Diffusion coefficient of a generalized exclusion process with up to 2 particles a site

Each site of an infinite chain holds 0 to 2 particles. Strings of adjacent sites change at these rates:
10 ⇌ 01: 4 both ways
11 ⇌ 02: 1/2 forward, 1 back
20 ⇌ 11: 1 forward, 1/2 back
21 ⇌ 12: 3 both ways
In equilibrium the sites are independent, and 0, 1, 2 have probabilities 18/25, 6/25, 1/25. Particles are conserved, so there is no gap: if nothing else is conserved, hydrodynamics predicts that a wave of small wave number k relaxes at the rate Dk². Bound the Green–Kubo coefficient D.

Bounds are rounded outwards (lower ones down, upper ones up). Percentages come from the printed bounds, and the one after “at least” is rounded down.

The density is 8/25, and the particle number's variance per site is χ = 186/625. By the Varadhan–Spohn formula, Dχ is the infimum of ΣPc(d + δG)². The sum is over the forward moves, of probability P, rate c and particle displacement d, and δG is the change in any weighted count G of local patterns. G = 0 gives Dχ ≤ (108/625)(4) + (36/625)(1/2) + (18/625) + (6/625)(3) = 486/625, so D ≤ 81/31.

Upper bounds. Let N count a pattern, with * for any site. Scaling one count optimally removes b²/A, where b = ΣPc·d·δG and A = ΣPc·δG². For G = N(12) − N(21), the flux Pc, in units of 1/390625, splits by (d, δG) as (1, −1): 6048, (1, 0): 265518, (1, 1): 25920, (1, 2): 6264. The distinct gains from a pattern of up to 3 sites that contains no 0, alone or less its mirror image:
G | b | A | D ≤
N(12) | 648/15625 | 36/625 | 2.513
N(112) | 0.009953 | 0.01642 | 2.593
N(122) | 0.001659 | 0.002835 | 2.610
N(12) − N(21) | 0.08294 | 0.1460 | 2.455
N(112) − N(211) | 0.01991 | 0.03349 | 2.574
N(122) − N(221) | 0.003318 | 0.004657 | 2.605
Together, N(12) − N(21) and N(1*2) − N(2*1) have A = [[57024/390625,−23976/390625], [−23976/390625,61344/390625]] and b = (0.08294, 0). The weights −A⁻¹b = (−0.680, −0.266) remove b·A⁻¹b, and give D ≤ 2.424.

Lower bounds. Take other reversible rates a, of either sign, on the same moves, such that forward minus backward rates in a window equal h(window less its last site) − h(window less its first). Then ΣPa·δG = 0 for every G, and Cauchy–Schwarz gives Dχ ≥ (ΣPad)²/Σ(Pa²/c).
With each rule padded to 2 sites, take a = 6 for 10→01, 1 for 11→02, 2 for 20→11, −4 for 21→12. Then h = 6[1] + 2[2], where brackets test a pattern. So Dχ ≥ (696/625)²/(1148/625), and D ≥ 2.268.
With each rule padded to 4 sites, take a = 12 for 0100→0010, 12 for 0101→0011, 10 for 0102→0012, 12 for 1100→1010, 12 for 1101→1011, 10 for 1102→1012, 10 for 2100→2010, 10 for 2101→2011, 8 for 2102→2012, 2 for 0110→0020, 3 for 0111→0021, 4 for 0112→0022, 1 for 1110→1020, 2 for 1111→1021, 3 for 1112→1022, 1 for 2111→2021, 2 for 2112→2022, 4 for 0200→0110, 2 for 0201→0111, 6 for 1200→1110, 4 for 1201→1111, 2 for 1202→1112, 8 for 2200→2110, 6 for 2201→2111, 4 for 2202→2112, −4 for 0210→0120, −2 for 0211→0121, −2 for 0212→0122, −2 for 1210→1120, −2 for 2210→2120, and otherwise 0. Then h = 12[*1*] − 2[*12] + 4[*2*] + 2[*21] + 4[*22] + 2[1*2] − 2[111] − 4[112] + 2[12*] − 4[122] + 2[2*1] + 4[2*2] − 2[21*] − 4[211] − 4[212] + 4[22*] − 4[221] − 8[222]. So Dχ ≥ (35136/15625)²/(2796768/390625), and D ≥ 2.373.

Optimizing over all patterns, or all such rates, within a window:
sites | independent choices of a | D ≥ | D ≤ | seconds
2 | 2 | 2.270 | 2.455 | 0.01
3 | 2 | 2.270 | 2.424 | 0.01
4 | 8 | 2.376 | 2.416 | 0.07
5 | 16 | 2.384 | 2.414 | 0.9
6 | 54 | 2.403 | – | 0.6

So 2.403 ≤ D ≤ 2.414, a width of 0.46% of the upper bound. The uncorrelated estimate G = 0 is too high by at least 8.2%. With the same rates at other densities (a on 5 sites, G on 4):
density | bound from G = 0 | D ≥ | D ≤
56/1513 | 3.759 | 3.752 | 3.754
20/181 | 3.362 | 3.319 | 3.326
4/5 | 1.858 | 1.280 | 1.360
24/17 | 1.783 | 1.363 | 1.410